An electron and a repulsive charge in a hard sphere with a tetrahedral field and an electric field

In atomic units and without spin, H = ½p² + 1/r + 30(x²z − y²z) + 20z in the continuum ball r < 1, with ψ = 0 at its wall. Enclose E, the lowest level with L_z ≡ 1 mod 2 and even parity in y. Levels are counted within that sector.

Bounds are rounded outwards (lower ones and floors down, upper ones up). Gaps come from the printed numbers.

Split off U = 30(x²z − y²z) + 20z, which is at least −11.55 − 20 = −31.55 in the ball. The rest separates, and local energies bound its first levels:
level | orbital (m) | at least | with U = −31.55
1 | 2p (1) | 11.92 | −19.63
2 | 3d (1) | 18.23 | −13.32
3 | 4f (1) | 25.92 | −5.63
4 | 4f (3) | 25.92 | −5.63
5 | 3p (1) | 32.17 | 0.62
6 | 5g (1) | 34.91 | 3.36
7 | 5g (3) | 34.91 | 3.36
8 | 4d (1) | 43.38 | 11.83
9 | 6h (1) | 45.15 | 13.60
10 | 6h (3) | 45.15 | 13.60
11 | 6h (5) | 45.15 | 13.60
12 | 5f (1) | 56.11 | 24.56

Try f = r(1 − r)Y(1, 1), where Y(ℓ, m) are normalized spherical harmonics with Condon–Shortley signs, taken real and going as cos mφ.
  (x²z − y²z)Y(1, 1) = r³[(2√5/35)Y(2, 1) + (√210/105)Y(4, 3) − (√30/105)Y(4, 1)], and ⟨r³⟩ = 7/24.
  zY(1, 1) = r[(√5/5)Y(2, 1)], and ⟨r⟩ = 5/8.
With ⟨½p²⟩ = 21/2 and ⟨1/r⟩ = 7/4, E ≤ 10.5 + 1.75 ≤ 12.25, and the variance is 80.51. Temple's bound E ≥ ⟨H⟩ − variance/(ρ − ⟨H⟩) needs a floor ρ under level 2 but above ⟨H⟩, and −13.32 is too low.

To raise it, replace U by sU − 31.55(1 − s), so that every level rises with s. A floor ρ for one level then stays valid at larger s. There, each negative root of (H − ρ)v = μ(H − ρ)²v in a basis gives a floor ρ + 1/μ for one of the levels below (Lehmann). With 308 polynomials, and each s chosen beforehand from their Ritz values:
s | floor used | new floors, from level 1 | seconds, given the matrices
0.3 | 24.56 for level 12 | −10.78, −3.93, 3.57, 3.86, 9.83, 12.73, 12.85, 21.21, 22.91, 23.06, 23.09 | 0.03
0.55 | 21.21 for level 8 | −4.20, 3.69, 10.83, 11.75, 17.18, 20.35, 20.78 | 0.03
0.65 | 20.35 for level 6 | −1.72, 6.66, 13.64, 14.89, 20.06 | 0.03
0.8 | 20.06 for level 5 | 1.86, 10.99, 17.77, 19.56 | 0.03
0.85 | 19.56 for level 4 | 3.02, 12.41, 19.12 | 0.03
1 | 19.12 for level 3 | 6.43, 16.57 | 0.03
With ρ = 16.57 as the floor for level 2, the single function f gives about 12.250 − 80.51/4.32, so E ≥ −7. Two orthogonal functions, each normalized, do better:
function | row of H | row of H² | coefficient
r(1 − r)Y(1, 1) | 12.250, 7.033 | 230.57, 237.29 | 5
r²(1 − r)Y(2, 1) | 7.033, 19.500 | 237.29, 635.87 | −2
That mixture has ⟨H⟩ ≈ 243.59/29 ≈ 8.3997, ⟨H²⟩ ≈ 3561.93/29 ≈ 122.825 and variance 52.270, so 2.0 ≤ E ≤ 8.4.

Lehmann's lower bound is Temple's for the best mixture. Here it and Ritz's upper bound use polynomials in r, x, y and z that vanish at the wall, and Δ ≈ 10.1 is the distance to level 2.
degree | functions | Lehmann from 16.57 | Ritz | gap/Δ | seconds, given the matrices
2 | 1 | −7 | 13 | 2.0 | 0.003
3 | 3 | 3.9 | 8.0 | 0.41 | 0.003
4 | 7 | 6.00 | 6.83 | 0.082 | 0.003
5 | 13 | 6.30 | 6.52 | 0.022 | 0.003
6 | 22 | 6.379 | 6.457 | 0.0077 | 0.003
8 | 50 | 6.4377 | 6.4401 | 2.4e-4 | 0.004
10 | 95 | 6.439623 | 6.439715 | 9.1e-6 | 0.007
12 | 161 | 6.4397079 | 6.4397091 | 1.2e-7 | 0.02
The first floor, −13.32, is below E itself.

The best function has ⟨x²z − y²z⟩ ≈ −0.0543 (f has 0) and ⟨z⟩ ≈ −0.376 (f has 0), and its largest weights are 0.5609 on Y(1, 1), 0.3654 on Y(2, 1), 0.0641 on Y(3, 1), 0.0032 on Y(4, 3) and 0.0029 on Y(4, 1) (uncertified).

Scaling the applied fields:
factor | steps in s | level 2's floor before | after | lower | upper
0.1 | 1 | 15.07 | 18.22 | 11.8563 | 11.8564
0.3 | 2 | 8.76 | 18.16 | 11.3138 | 11.3139
0.7 | 4 | −3.86 | 17.58 | 8.9554 | 8.9555
1 | 6 | −13.32 | 16.57 | 6.4397 | 6.4398
Factor 1.3 was skipped, as level 2's floor would lie barely above E.